Enclosing the natural occupation numbers of cis-hex-3-ene-1,5-diyne

cis-Hex-3-ene-1,5-diyne, C₆H₄, has the SMILES C#C/C=C\C#C, whose order numbers its heavy atoms. It is held planar, with these (y, z) in Å and their images under y → −y: C1 (2.23, −1.06), C2 (1.50, −0.10), C3 (0.68, 1.06), H on C1 (2.86, −1.92). The other hydrogens lie on the outer bisectors, with C–H = 1.09 Å. Ĥ is the Coulomb Hamiltonian of 6 π electrons (34 more are frozen) in 6 orbitals: π₁² π₂² π₃² of Hartree–Fock (RHF) in cc-pVDZ, and the 3 virtual π combinations closest to the STO-3G space. Its rounded integrals define a finite-basis problem, not the continuum one. Energies are in mEh, with totals counted from E(RHF) = −229.400 Eh. The Fock levels are π₁ −492 (25% each on C3 and C4), π₂ −419 (26% each on C2 and C5), π₃ −324 (22% each on C3 and C4), π₄ 165 (30% each on C3 and C4), π₅ 375 (25% each on C2 and C5) and π₆ 464 (20% each on C2 and C5). Percentages are uncertified weights of orbitals on atoms and, below, of vectors in excitations i → a of the RHF determinant (only the largest are listed).

ψ is the lowest of 92 ¹A₁ states (in C₂v), and n₁ ≥ … ≥ n₆ are the eigenvalues of its spin-summed one-electron density matrix. Given sharp floors L under its energy and β under the next level, bound them from the energies E and occupations of trial states φ: the normalized Møller–Plesset wavefunctions through a given order. Bounds are rounded outwards. Widths are taken from the printed bounds; other table entries, intermediate steps and diagnostics use unrounded values.

As an exception, sums of occupations come from their rounded bounds. The margin (±) from Weyl's inequality is rounded up.

The second ¹A₁ level (40% π₂ → π₄), rounded down, is β = 265. A verified Cholesky factorization of Ĥ − β plus a rank-one term proves that only ψ lies below it (this step needs the whole matrix, and is not timed below). A converged Temple bound gives L ≈ −71.047. By Eckart, the angle between φ and ψ has sin²θ ≤ (E − L)/(β − L). Half of any orbital's occupation is a probability, sin²α, and no measurement separates two states by more than their angle, so α moves by at most θ. By min–max this holds for each n_k.

Order 2 lies 3.7655 above L, so θ ≤ arcsin √(3.7655/336.047) ≈ 0.1061. Its n₄ = 0.0589 has α = 0.1725, so ψ's lies between 2 sin²(0.1725 − θ) and 2 sin²(0.1725 + θ), in [0.008, 0.152]. Its n₃ = 1.9466 has α = 1.4066, so ψ's lies between 2 sin²(1.4066 − θ) and 2 sin²(1.4066 + θ), in [1.857, 1.994]. Weyl's inequality with the trace distance gives only n₄ = 0.0589 ± 0.212, which does not even prove it positive. The last column divides by the uncertified true n₄ = 0.0977.
φ | dimension | ms to find φ | E − L | θ ≤ | true θ (uncertified) | n₃ of φ | of ψ | n₄ of φ | of ψ | width/n₄
RHF | 1 | <0.1 | 71.0 | 0.478 | 0.30 | 2 | [1.577, 2] | 0 | [0, 0.423] | 4.3
order 1 | 30 | 0.2 | 15.1 | 0.214 | 0.15 | 1.9746 | [1.794, 2] | 0.0282 | [0, 0.213] | 2.2
order 2 | 87 | 0.2 | 3.77 | 0.107 | 0.073 | 1.9466 | [1.857, 1.994] | 0.0589 | [0.008, 0.152] | 1.5
order 3 | 92 | 0.2 | 0.986 | 0.0543 | 0.037 | 1.9288 | [1.883, 1.964] | 0.0780 | [0.041, 0.126] | 0.87
order 4 | 92 | 0.3 | 0.257 | 0.0277 | 0.018 | 1.9189 | [1.895, 1.940] | 0.0884 | [0.067, 0.113] | 0.47
order 6 | 92 | 0.3 | 0.0172 | 0.00716 | 0.0050 | 1.9113 | [1.905, 1.918] | 0.0960 | [0.089, 0.103] | 0.14
order 8 | 92 | 0.4 | 0.00133 | 0.00200 | 0.0015 | 1.9098 | [1.9081, 1.9115] | 0.0975 | [0.0957, 0.0992] | 0.036

With order 8's θ ≤ 0.00200:
occupation | φ's natural orbital | in φ | α | in ψ
n₁ | 93% π₁ | 1.9568 | 1.4232 | [1.9556, 1.9580]
n₂ | 100% π₂ | 1.9494 | 1.4111 | [1.9481, 1.9507]
n₃ | 93% π₃ | 1.9098 | 1.3568 | [1.9081, 1.9115]
n₄ | 100% π₄ | 0.0975 | 0.2226 | [0.0957, 0.0992]
n₅ | 100% π₅ | 0.0480 | 0.1556 | [0.0468, 0.0493]
n₆ | 100% π₆ | 0.0385 | 0.1392 | [0.0374, 0.0397]

The weak occupations, from n₄ on, add up to [0.1799, 0.1882], while 6 less the others gives [0.1798, 0.1882]. Between 0.02 and 1.98, a common rule for choosing active orbitals, lie n₁ to n₆, and provably no others. Lowering L by 0.1 would widen n₄ to [0.083, 0.113], by 1 to [0.055, 0.150] and by 10 to [0.005, 0.294].

Varying C3–C4 (moving its two sides rigidly), with new orbitals, order 8 gives:
C3–C4 | E − L | β − L | θ ≤ | n₃ of φ | of ψ | n₄ of φ | of ψ
1.20 Å | 0.000589 | 388 | 0.00124 | 1.9350 (π₃) | [1.9341, 1.9360] | 0.0723 (π₄) | [0.0714, 0.0733]
1.36 Å | 0.00133 | 336 | 0.00200 | 1.9098 (π₃) | [1.9081, 1.9115] | 0.0975 (π₄) | [0.0957, 0.0992]
1.50 Å | 0.00236 | 300 | 0.00281 | 1.8747 (π₃) | [1.8719, 1.8775] | 0.1318 (π₄) | [0.1290, 0.1346]
1.60 Å | 0.00332 | 280 | 0.00345 | 1.8428 (π₃) | [1.8390, 1.8465] | 0.1633 (π₄) | [0.1595, 0.1671]

So n₄ rises at each step from 1.20 Å to 1.60 Å.